Spectral gap of a quantum graph with nine vertices and 16 wires

The wires are AB, AC, AD, BG, BH, CD, CE, EG, EH, FI, GI, HI of length 1; CF, DE, DF, FG of length 3. The Hamiltonian is −d²/dx², with ψ continuous and outgoing slopes that add up to zero at each vertex, so λ₁ = 0. Bound the gap λ₂. How far does it rise when two vertices are merged?

Bounds are rounded outwards (lower ones down, upper ones up). Percentages and ratios come from the printed bounds.

No single cut disconnects the graph, so rearrangement compares it with a ring of the same length 24: λ₂ ≥ π²/144 ≥ 0.0685.

From above, take ψ linear on each wire, with A = 8, B = 0, C = 8, D = 11, E = 3, F = −11, G = −6, H = −3, I = −9.

wire | ℓ | ∫ψ′² | ∫ψ | ∫ψ²
AB | 1 | 64 | 4 | 64/3
AC | 1 | 0 | 8 | 64
AD | 1 | 9 | 19/2 | 91
BG | 1 | 36 | −3 | 12
BH | 1 | 9 | −3/2 | 3
CD | 1 | 9 | 19/2 | 91
CE | 1 | 25 | 11/2 | 97/3
CF | 3 | 361/3 | −9/2 | 97
DE | 3 | 64/3 | 21 | 163
DF | 3 | 484/3 | 0 | 121
EG | 1 | 81 | −3/2 | 9
EH | 1 | 36 | 0 | 3
FG | 3 | 25/3 | −51/2 | 223
FI | 1 | 4 | −10 | 301/3
GI | 1 | 9 | −15/2 | 57
HI | 1 | 36 | −6 | 39
all | 24 | 1888/3 | −2 | 1127

With its mean removed, λ₂ ≤ (1888/3)/(1127 − (−2)²/24) = 3776/6761 ≤ 0.5585.

On all such functions, ∫ψ′² − 0.54∫ψ² has the diagonal (2.46, 2.46, 2.253, 1.227, 2.253, 0.2, 2.253, 2.46, 2.46) and the off-diagonals −1.09 for ℓ = 1 and −0.6033 for ℓ = 3. Of its pivots 2.46, 1.98, 1.65, −1.10, 4.21, 0.793, 1.83, 1.38, 0.236, one is negative, so these functions' gap exceeds 0.54. The rest of a general ψ vanishes at the vertices, adds its energy without a cross term, and costs at least π²/9. By Cauchy–Schwarz, 1/λ₂ ≤ 1/0.54 + 9/π², so λ₂ ≥ 0.3618. Dividing the wires into equal elements, the same two arguments give:

length | nodes | lower | upper | width/upper | time
1 | 17 | 0.449 | 0.471 | 4.7% | 1 ms
1/2 | 41 | 0.4525 | 0.4578 | 1.2% | 2 ms
1/4 | 89 | 0.4532 | 0.4546 | 0.31% | 8 ms
1/8 | 185 | 0.45341 | 0.45375 | 0.075% | 20 ms

On a wire of length ℓ, a solution of energy k² is fixed by its end values, which allows an exact count. The number of levels below k² is Σ⌊kℓ/π⌋ plus the number of negative Gaussian pivots of the vertex matrix with diagonal Σ cot kℓ and off-diagonals −1/sin kℓ.

Here every kℓ is below π, so only the pivots count.

k | pivots, A to I | count
0.6734 | 3.76, 3.08, 2.44, −1.73, 6.48, 0.981, 2.60, 1.80, 0.00036 | 1
0.67341 | 3.76, 3.08, 2.44, −1.73, 6.48, 0.981, 2.60, 1.80, −0.00025 | 2

The count alone gives 0.453467 ≤ λ₂ ≤ 0.453482, and its lower bound is 6.6 times the first one.

Merging is one constraint, so the new gap lies between λ₂ and λ₃. The same count gives λ₃ ≤ 0.5627, and is repeated for eight of the 36 pairs, starting where the trial ψ differs most.

merged | trial ψ at its vertices | new λ₂ ≥ | new λ₂ ≤ | change of midpoint
D with F | 11, −11 | 0.56156 | 0.56157 | +24%
C with I | 8, −9 | 0.52060 | 0.52061 | +15%
E with F | 3, −11 | 0.50163 | 0.50164 | +11%
C with H | 8, −3 | 0.47420 | 0.47421 | +4.6%
D with E | 11, 3 | 0.46700 | 0.46701 | +3.0%
A with E | 8, 3 | 0.46027 | 0.46028 | +1.5%
B with H | 0, −3 | 0.45633 | 0.45634 | +0.63%
A with C | 8, 8 | 0.45384 | 0.45385 | +0.08%

Among these, the largest rise is 24%, for D with F.